Building a superpotential for an algebraic well, one function at a time

In the continuum in three dimensions, H = −∇² + V(r) (ħ = 1, mass ½), with V(r) = −400/(1 + r)⁴. Bound the lowest level E with ℓ = 0 and with ℓ = 1 by factorizing H. Errors are relative to the binding energy.

Bounds are rounded outwards (lower ones down, upper ones up). Errors come from the printed numbers, unless stated otherwise.

For ℓ = 0 and any φ(r), let A = d/dr − 1/r + φ. On reduced radial functions H = A†A + L, where L = V + φ′ + 2φ/r − φ², so E ≥ inf L (Barta), as A†A ≥ 0. If the solution of Au = 0 has a finite norm and energy, it gives the upper bound ⟨L⟩. Maximizing inf L is a convex problem. Of 27 candidate terms, each step adds the one that does best and can be rounded and proved in interval arithmetic, with near ties going to the shorter formula. A few of the others, picked by rank, are compared with it, using unrounded and uncertified optima. The tables give each step's bounds, L at a few radii, and the time to round and prove the lower bound. Errors are measured from the middle of the node count's interval.

1. Alone, r/√(0.01 + r²) leaves an error of 8.5%. Using r e^(−5r) instead would make it 1.3 times as large, and using r/(0.04 + r²) instead would make it 1.4 times as large. With φ = 8r/√(0.01 + r²), L = 24/√(0.01 + r²) − 64r²/(0.01 + r²) − 8r²/(0.01 + r²)^(3/2) − 400/(1 + r)⁴ ≥ −171, tightest at r ≈ 0.15. Here u = r exp(−8√(0.01 + r²)).
2. Adding r e^(−2r) removes 59% of the error. That gain would be 98% as large with r/√(0.25 + r²), under 1% with 1/√r and under 1% with a constant. With φ = 5r/√(0.01 + r²) + 29r e^(−2r), L = 15/√(0.01 + r²) − 25r²/(0.01 + r²) − 5r²/(0.01 + r²)^(3/2) − 400/(1 + r)⁴ + 87e^(−2r) − 58r e^(−2r) − 290r²e^(−2r)/√(0.01 + r²) − 841r²e^(−4r) ≥ −163.1, tightest at r ≈ 0 and 0.20. Here u = r exp(−5√(0.01 + r²) + 7.25e^(−2r) + 14.5r e^(−2r)).
3. Adding e^(−10r) removes 93% of the error. That gain would be 99% as large with a constant, 96% with r/(0.0025 + r²) and 89% with r e^(−400r²). With φ = 2.25r/√(0.01 + r²) + 45.15r e^(−2r) + 0.39e^(−10r), φ′ = 22.5/(1 + 100r²)^(3/2) + 45.15(1 − 2r)e^(−2r) − 3.9e^(−10r) and L ≥ −158.01, tightest at r ≈ 0.058, 0.11 and 0.23.
4. Adding r e^(−4r²) removes 70% of the error. That gain would be 57% as large with r/√(0.25 + r²). With φ = 1.58r/√(0.01 + r²) + 65r e^(−2r) + 0.4e^(−10r) − 11.86r e^(−4r²), φ′ = 15.8/(1 + 100r²)^(3/2) + 65(1 − 2r)e^(−2r) − 4e^(−10r) + 11.86(8r² − 1)e^(−4r²) and L ≥ −157.75, tightest at r ≈ 0.069 and 0.18.
5. Adding r/√(0.0025 + r²) removes 80% of the error. That gain would be 94% as large with r/(0.0025 + r²). With φ = 1.17r/√(0.01 + r²) + 64.9r e^(−2r) + 0.116e^(−10r) − 11.952r e^(−4r²) + 0.4404r/√(0.0025 + r²), φ′ = 11.7/(1 + 100r²)^(3/2) + 64.9(1 − 2r)e^(−2r) − 1.16e^(−10r) + 11.952(8r² − 1)e^(−4r²) + 8.808/(1 + 400r²)^(3/2) and L ≥ −157.66, tightest at r ≈ 0.11 and 0.24.

A validated node count gives −157.637462 < E < −157.637461.
step | lower | error | upper | error | L(0.03) | L(0.094) | L(0.17) | L(0.27) | L(0.5) | time
1 | −171 | 8.5% | −155.3 | 1.5% | −137 | −162 | −169 | −151 | −109 | 30 ms
2 | −163.1 | 3.5% | −157.49 | 0.094% | −140.5 | −151.8 | −162.5 | −161.0 | −142.5 | 80 ms
3 | −158.01 | 0.24% | −157.617 | 0.013% | −156.03 | −157.98 | −157.96 | −157.91 | −147.4 | 0.2 s
4 | −157.75 | 0.071% | −157.63679 | 0.00043% | −154.83 | −157.73 | −157.75 | −157.73 | −157.54 | 0.2 s
5 | −157.66 | 0.014% | −157.63735 | 0.000071% | −157.635 | −157.654 | −157.646 | −157.655 | −157.492 | 0.4 s

Refitting without one term multiplies the final unrounded error by 27 (r/√(0.01 + r²)), 47 (r e^(−2r)), 21 (e^(−10r)), 15 (r e^(−4r²)) and 5.0 (r/√(0.0025 + r²)). At step 5 the dual optimum (uncertified), the lowest-energy distribution that these terms can't rule out, puts probabilities 0.045, 0.444, 0.457 and 0.054 at r ≈ 0.0339, 0.112, 0.236 and 0.428. Its ⟨r⟩ ≈ 0.182 and ⟨V⟩ ≈ −215 compare with the true 0.182 and −215.

For ℓ = 1, L = V + φ′ + 4φ/r − φ².

1. Alone, r/√(0.01 + r²) leaves an error of 10%. Using a constant instead would make it 1.5 times as large, and using 1/(1 + r) instead would make it 2.2 times as large. With φ = 8r/√(0.01 + r²), L = 40/√(0.01 + r²) − 64r²/(0.01 + r²) − 8r²/(0.01 + r²)^(3/2) − 400/(1 + r)⁴ ≥ −96.2, tightest at r ≈ 0.24. Here u = r² exp(−8√(0.01 + r²)).
2. Adding r e^(−r²) removes 79% of the error. That gain would be 93% as large with r e^(−r). With φ = 5.4r/√(0.01 + r²) + 10.5r e^(−r²), L = 27/√(0.01 + r²) − 29.16r²/(0.01 + r²) − 5.4r²/(0.01 + r²)^(3/2) − 400/(1 + r)⁴ + 52.5e^(−r²) − 21r²e^(−r²) − 113.4r²e^(−r²)/√(0.01 + r²) − 110.25r²e^(−2r²) ≥ −89, tightest at r ≈ 0.22. Here u = r² exp(5.25e^(−r²) − 5.4√(0.01 + r²)).
3. Adding r e^(−5r) removes 61% of the error. That gain would be 76% as large with r e^(−4r²). With φ = 2.3r/√(0.01 + r²) + 15.58r e^(−r²) + 23.9r e^(−5r), φ′ = 23/(1 + 100r²)^(3/2) + 15.58(1 − 2r²)e^(−r²) + 23.9(1 − 5r)e^(−5r) and L ≥ −87.84, tightest at r ≈ 0.27 and 0.49.

A validated node count gives −87.1130 < E < −87.1129.
step | lower | error | upper | error | L(0.08) | L(0.19) | L(0.29) | L(0.43) | L(0.7) | time
1 | −96.2 | 10% | −86.21 | 1.0% | −31.0 | −92.5 | −94.6 | −83.0 | −65.1 | 40 ms
2 | −89 | 2.2% | −87.086 | 0.031% | −65.3 | −88.4 | −88.0 | −86.9 | −88.3 | 80 ms
3 | −87.84 | 0.83% | −87.095 | 0.021% | −75.98 | −86.99 | −87.81 | −87.76 | −84.92 | 0.2 s

At step 2 the dual optimum (uncertified), the lowest-energy distribution that these terms can't rule out, puts probabilities 0.781 and 0.219 at r ≈ 0.226 and 0.646. Its ⟨r⟩ ≈ 0.318 and ⟨V⟩ ≈ −150 compare with the true 0.306 and −148.

These factorizations alone put the excitation energy between 69.79 and 70.57.